Magnetization steps of spins 3/2 on an 11-site fragment of the triangular lattice

All 11 sites have spin s = 3/2. H = Σ J Sᵢ·Sⱼ over 16 bonds:
J = 1 on 1–2, 1–3, 2–3, 3–5, 3–6, 4–5, 4–8, 4–9, 5–6, 5–9, 6–7, 6–10, 7–10, 7–11, 8–9, 10–11
Bound the lowest energy E(S) of each total spin. With M the total Sᶻ, which M are provably the ground state's in H − hM?

Bounds on E(S) are rounded outwards (lower ones down, upper ones up), and the largest ε is rounded up. Gaps, steps and percentages come from the printed numbers.

The polarized state has E(33/2) = 16×2.25 = 36. A magnon Σ uᵢS⁻ᵢ lowers this by ε if εuᵢ = Σⱼ J sⱼ(uᵢ − uⱼ). Here Σⱼ J sⱼ is 3 on {1,2,8,11}, 6 on {3,5,6} and 4.5 on {4,7,9,10}, which leads to ε(ε − 9/2)²(ε − 6)²(ε² − 9ε + 9/2)(ε⁴ − 18ε³ + (423/4)ε² − (891/4)ε + 891/8) = 0. The largest ε is the top root of ε² − 9ε + 9/2, just under 8.4687. With each spin split into 2s spins 1/2, magnons are bosons whose hard cores and SᶻSᶻ repulsion (J > 0) only raise the energy, so E(33/2 − k) ≥ 36 − 8.4687k, and ε is the saturation field.

For S = 29/2, split H − 7.5M into solvable pieces, whose minima add up to a lower bound. S(A) sums the spins on the sites A, and a ⊗ b → c gives the sizes of two spins and of their sum. M′ is a piece's own M:
  S₄·S₈ − 3M′ is least at 3/2 ⊗ 3/2 → 2: −0.75 − 3×2 = −6.75; likewise S₇·S₁₁, S₈·S₉ and S₁₀·S₁₁
  0.5 S(1,2,3)² − 4.5M′ is least at spin 7/2: 0.5×15.75 − 4.5×(7/2) = −7.875
  0.5 S(3,5,6)² − 3M′ is least at spin 5/2: 0.5×8.75 − 3×(5/2) = −3.125
  0.5 S(4,5,9)² − 4.5M′ is least at spin 7/2: 0.5×15.75 − 4.5×(7/2) = −7.875; likewise S(6,7,10)²
The pieces' fields total 4.5 on 1, 2; 4.5 + 3 = 7.5 on 3…7, 9, 10; 2×3 = 6 on 8, 11. The field missing on single spins costs at most 2×3×(3/2) + 2×1.5×(3/2) = 13.5. Subtract the squares' s(s+1) terms, 22.5. The sum is −4×6.75 − 7.875 − 3.125 − 2×7.875 − 13.5 − 22.5 = −89.75, so at M = S, E(S) ≥ −89.75 + 7.5S.

A moment bound minimizes ⟨H⟩ requiring only ⟨O†O⟩ ≥ 0 for spin polynomials O of a given degree (at degree 3, scalars and vectors on connected sites), and that S² acts as S(S+1) in the moments used. From degree 2 it also uses two facts about a sector's lowest state: ⟨[H, Sᵢ·Sⱼ×Sₖ]⟩ = 0, and ⟨[O, [H, O]]⟩ ≥ 0 for O = Σ c Sᵢ·Sⱼ. At S = 29/2 the sizes are 18 (<0.1 s), 326 (0.3 s) and 884 (1 s) moments. Certified bounds on E(S), with the pieces retuned for each S:
S | multiplets | magnons ≥ | pieces ≥ | degree 1 ≥ | degree 2 ≥ | degree 3 ≥ | trial ≤
31/2 | 10 | 27.531 | 27.000 | 14.284 | 27.414 | 27.531 | 27.532
29/2 | 55 | 19.062 | 19.000 | 7.848 | 19.731 | 19.927 | 20.007
27/2 | 220 | 10.593 | 11.500 | 1.956 | 12.871 | 13.148 | 13.381
25/2 | 704 | 2.125 | 5.000 | −3.422 | 6.739 | 7.085 | 7.413
23/2 | 1892 | −6.344 | −1.500 | −8.304 | 1.244 | 1.639 | 2.023
21/2 | 4400 | −14.813 | −7.500 | −12.704 | −3.691 | −3.268 | −2.862
19/2 | 9020 | −23.281 | −12.667 | −16.630 | −8.113 | −7.682 | −7.232
17/2 | 16,500 | −31.750 | −17.300 | −20.088 | −12.048 | −11.621 | −11.153
15/2 | 27,148 | −40.219 | −21.148 | −23.083 | −15.501 | −15.092 | −14.672
13/2 | 40,348 | −48.687 | −24.600 | −25.626 | −18.473 | −18.092 | −17.645
11/2 | 54,220 | −57.156 | −27.341 | −27.792 | −20.997 | −20.629 | −20.305
9/2 | 65,680 | −65.625 | −29.500 | −29.626 | −23.124 | −22.759 | −22.373
7/2 | 71,060 | −74.094 | −31.000 | −31.126 | −24.875 | −24.535 | −24.079
5/2 | 67,232 | −82.562 | −32.000 | −32.292 | −26.244 | −25.949 | −25.649
3/2 | 52,844 | −91.031 | −32.500 | −33.126 | −27.219 | −26.980 | −26.602
1/2 | 29,150 | −99.500 | −33.000 | −33.626 | −27.789 | −27.582 | −27.430

Relative to the spectrum's width, about 36 + 27.43 = 63.43, the worst gaps to the trial energies are 114% for magnons (at S = 1/2), 11% for pieces (at S = 9/2), 21% for degree 1 (at S = 31/2), 1.4% for degree 2 (at S = 17/2) and 0.74% for degree 3 (at S = 17/2).

M = S is lowest wherever its trial energy − hS is below the lower bound − hS′ of every other spin S′. That proves these steps below saturation:
  M = 1/2 between h = 0 and −26.98 + 27.43 = 0.45
  M = 27/2 between h = 13.381 − 7.085 = 6.296 and 19.927 − 13.381 = 6.546
  M = 29/2 between h = 20.007 − 13.148 = 6.859 and 27.531 − 20.007 = 7.524
  M = 31/2 between h = 27.532 − 19.927 = 7.605 and 36 − 27.532 = 8.468
The widest of these, at 31/33 of the full M, spans 10% of the saturation field. The table leaves M = 3/2, 5/2, 7/2, 9/2, 11/2, 13/2, 15/2, 17/2, 19/2, 21/2, 23/2 and 25/2 undecided.